Spin conditions in density-matrix bounds: methanethiol (CH₃SH) with C–S at 2.2 Å, (6e, 6o)

The model geometry is Cs, with these bond lengths in Å: C–S 1.81; C–H1, C–H3 1.09; C–H2 1.09; S–H4 1.35. Angles: H2–C–S 106°, H1–C–S 112°, H4–S–C 97°. Dihedrals: H1–C–S–H4 62°, H2–C–S–H4 180°. From there C–S is set to 2.2 Å, the pieces moving rigidly. H is the Coulomb Hamiltonian of 6 electrons in the 6 natural orbitals of a CASSCF/cc-pVDZ solution, averaged equally over ³A′ and ¹A′, with 10 inner orbitals (8 a′, 2 a″) kept full. This finite model is defined by its integrals in double precision, and its lower bounds say nothing about the continuum.

Orbitals (Cs labels; main atomic weights):
1 (a′): σ(C–H1, C–H3); H1/H3 1s 43%, C 2s 28%
2 (a″): σ(C–H1, C–H3); C 2p 55%, H1/H3 1s 44%
3 (a′): σ(C–S); S 3p 57%, C 2p 37%
4 (a′): σ*(C–S); C 2p 43%, S 3p 43%
5 (a″): σ*(C–H1, C–H3); H1/H3 1s 54%, C 2p 40%
6 (a′): σ*(C–H1, C–H3); H1/H3 1s 52%, C 2s 22%

The determinant Φ with occupations |221100⟩ and unpaired spins up lies at −437.5414 hartree. E is H's lowest triplet eigenvalue, in millihartree (mEh) from there, and −E will be called the correlation energy. How much does each way of imposing the spin tighten the lower bound, and can the bounds order the triplet and the singlet of this H?

Energy bounds are rounded outwards (lower ones down, upper ones up). The gaps and percentages that follow come from the printed numbers.

⟨H⟩ is linear in the one- and two-electron density matrices (the moments), so its minimum under conditions that every state obeys is a lower bound, here certified in interval arithmetic. The minimizing moments are called the optimum. With annihilators a, occupations n = a†a and their total N, ⟨B†B⟩ ≥ 0 for any linear combination B of monomials aa (D), a†a† (Q) or a†a (G). For aaa (T1) or a†aa (T2), the three-electron terms cancel in ⟨B†B + BB†⟩ ≥ 0. T2′ is ⟨B†B + CC†⟩ ≥ 0, where C is of type a†aa and B adds single annihilators to it.

Full CI (93 ³A′ functions) gives a state Ψ with the leading weights |221100⟩ 0.979, |111111⟩ 0.0072, |201120⟩ 0.0045, |021102⟩ 0.0034, |201102⟩ 0.0015, |211110⟩ 0.00077 and occupations 1.983, 1.978, 1.000, 1.000, 0.020, 0.019. Ψ proves E ≤ −35.816 and is numerically exact, so a lower bound's gap to that is its own slack. The lowest singlet (¹A′, led by |222000⟩ 0.938, |220200⟩ 0.040) is at most −211.816, the lowest quintet (⁵A′, led by |211110⟩ 0.737, |121101⟩ 0.251) is at most 618.9 and the lowest septet (⁷A′, led by |111111⟩ 1.00) is at most 1310.8.

With only ⟨X(N − 6)⟩ = 0, for X = 1 or a†a, every spin is admitted, so the singlet caps the bound at −211.816. ⟨X(S_z − 1)⟩ = 0 admits every S ≥ 1. ⟨S²⟩ = 2 on spin-averaged moments admits mixtures, such as 5/6 singlet and 1/6 septet (5/6×0 + 1/6×12 = 2). Those trial states give 5/6×(−211.816) + 1/6×1310.8 ≈ 42.0, which is above E, so this mixture does no harm. One can also fix ⟨S²⟩ together with any S_z of the triplet. In the top component, S_z = 1, which is Ψ's and has 4 ↑ and 2 ↓ electrons, ⟨S₋S₊⟩ = 2 − 1×2 = 0, so ⟨XS₊⟩ = 0 as well.

Lower bounds on E, with gaps over the correlation energy:
imposed | moments | DQG | DQG+T1 | DQG+T1+T2′ | seconds | ⟨S²⟩ at DQG
no spin | 204 | −216.5 (504%) | −212.9 (494%) | −212.0 (492%) | 0.1/0.3/1 | 0.00
S², averaged | 204 | −48.57 (36%) | −36.758 (2.6%) | −36.225 (1.1%) | 0.2/0.3/1.2 | 2.00
S_z = 1 alone | 500 | −37.420 (4.5%) | −35.897 (0.23%) | −35.822 (0.017%) | 0.6/1/5.3 | 2.00
S², S_z = 0 | 500 | −48.55 (36%) | −36.690 (2.4%) | −36.145 (0.92%) | 0.4/0.7/3.9 | 2.00
S², S_z = 1, S₊ | 500 | −37.401 (4.4%) | −35.895 (0.22%) | −35.821 (0.014%) | 0.6/1.1/4.6 | 2.00

The top component closes 88% of the averaged DQG gap. In a true triplet, the projection theorem gives that component's n↑, n↓ = n/2 ± 1/2 ⟨s·S⟩ for an orbital with occupation n and spin s. At the DQG optima (uncertified):
orbital | n↑, n↓ in Ψ | top component | averaged n | averaged ⟨s·S⟩ | implied n↑, n↓
1 | 0.992, 0.991 | 0.991, 0.990 | 1.970 | 0.013 | 0.992, 0.979
2 | 0.990, 0.989 | 0.989, 0.988 | 1.962 | 0.020 | 0.991, 0.971
3 | 0.999, 0.001 | 0.999, 0.002 | 1.057 | 0.967 | 1.012, 0.045
4 | 0.999, 0.001 | 0.998, 0.001 | 0.945 | 0.966 | 0.956, −0.011
5 | 0.010, 0.009 | 0.012, 0.010 | 0.036 | 0.021 | 0.029, 0.008
6 | 0.010, 0.009 | 0.010, 0.009 | 0.030 | 0.013 | 0.022, 0.009
No triplet has n₃↑ = 1.012 or n₄↓ = −0.011.

Even in the top component, the DQG optimum violates T1, for example on orbitals 1, 2 [σ(C–H1, C–H3)] and 6 [σ*(C–H1, C–H3)]. Take B₁ = a₆↑a₂↓a₂↑ and B₂ = a₆↑a₁↓a₁↑ (braces are anticommutators).
rounded mean of | Ψ | DQG
{B₁†, B₁} = n₂↑n₂↓n₆↑ + (1−n₂↑)(1−n₂↓)(1−n₆↑) = 1 − n₂↑ − n₂↓ − n₆↑ + n₂↑n₂↓ + n₂↑n₆↑ + n₂↓n₆↑ | 0.0089 | 0.0092
{B₂†, B₂} = n₁↑n₁↓n₆↑ + (1−n₁↑)(1−n₁↓)(1−n₆↑) | 0.0024 | 0.0002
{B₁†, B₂} = [n₆↑ + (1−n₆↑)]a†₂↑a†₂↓a₁↓a₁↑ = a†₂↑a†₂↓a₁↓a₁↑ | 0.0039 | 0.0037
In the last column the cross term's size exceeds the Cauchy–Schwarz limit √(0.0092×0.0002) = 0.0014. For B = B₁ − 2B₂, ⟨B†B + BB†⟩ = 0.0092 + 4×0.0002 − 4×0.0037 = −0.0048, against 0.0029 in Ψ. Alone, this 2×2 block gives E ≥ −37.319, closing 5.2% of the gap.

There too, the DQG optimum violates T2, for example on orbitals 1 [σ(C–H1, C–H3)] and 5, 6 [σ*(C–H1, C–H3)]. Take B₁ = a†₆↓a₅↑a₁↓ and B₂ = a†₅↓a₆↑a₁↓.
rounded mean of | Ψ | DQG
{B₁†, B₁} = n₁↓n₅↑(1−n₆↓) + (1−n₁↓)(1−n₅↑)n₆↓ = n₆↓ + n₁↓n₅↑ − n₁↓n₆↓ − n₅↑n₆↓ | 0.0098 | 0.0107
{B₂†, B₂} = n₁↓(1−n₅↓)n₆↑ + (1−n₁↓)n₅↓(1−n₆↑) | 0.0028 | 0.0000
{B₁†, B₂} = −[n₁↓ + (1−n₁↓)]a†₅↑a†₅↓a₆↓a₆↑ = −a†₅↑a†₅↓a₆↓a₆↑ | −0.0040 | −0.0037
In the last column B₂ has a mean square of about zero, which by Cauchy–Schwarz leaves no room for such a cross term. For B = B₁ + 2B₂, ⟨B†B + BB†⟩ = 0.0107 + 4×0.0000 − 4×0.0037 = −0.0041, against 0.0050 in Ψ. Alone, this 2×2 block gives E ≥ −37.343, closing 3.7% of the gap.

With averaged moments, the DQG optimum violates T1, for example on orbitals 2 [σ(C–H1, C–H3)], 3 [σ(C–S)] and 5 [σ*(C–H1, C–H3)]. Take B₁ = a₅↑a₃↑a₂↓ and B₂ = a₅↑a₃↓a₂↑.
rounded mean of | averaged Ψ | DQG
{B₁†, B₁} = n₂↓n₃↑n₅↑ + (1−n₂↓)(1−n₃↑)(1−n₅↑) = 1 − n₂↓ − n₃↑ − n₅↑ + n₂↓n₃↑ + n₂↓n₅↑ + n₃↑n₅↑ | 0.004 | 0.005
{B₂†, B₂} = n₂↑n₃↓n₅↑ + (1−n₂↑)(1−n₃↓)(1−n₅↑) | 0.003 | −0.001
{B₁†, B₂} = [n₅↑ + (1−n₅↑)]a†₂↓a†₃↑a₃↓a₂↑ = a†₂↓a†₃↑a₃↓a₂↑ | 0.000 | 0.006
The last column's −0.001 for B₂ is already impossible, and the cross term makes it worse. For B = B₁ − B₂, ⟨B†B + BB†⟩ = 0.005 − 0.001 − 2×0.006 = −0.008, against 0.007 in the averaged Ψ.

The singlet is bounded with averaged moments and ⟨S²⟩ = 0. With the top component's bounds and the two trial energies, that encloses its height above the triplet.
conditions | singlet ≥ | at least | at most
DQG | −216.39 | −216.39 − (−35.816) = −180.574 | −211.816 − (−37.401) = −174.415
DQG+T1 | −212.758 | −212.758 − (−35.816) = −176.942 | −211.816 − (−35.895) = −175.921
DQG+T1+T2′ | −211.913 | −211.913 − (−35.816) = −176.097 | −211.816 − (−35.821) = −175.995
DQG proves that the singlet is the lower of the two in these orbitals, and the last rung pins the splitting to a width of 0.102, or 0.058% of the trial energies' difference.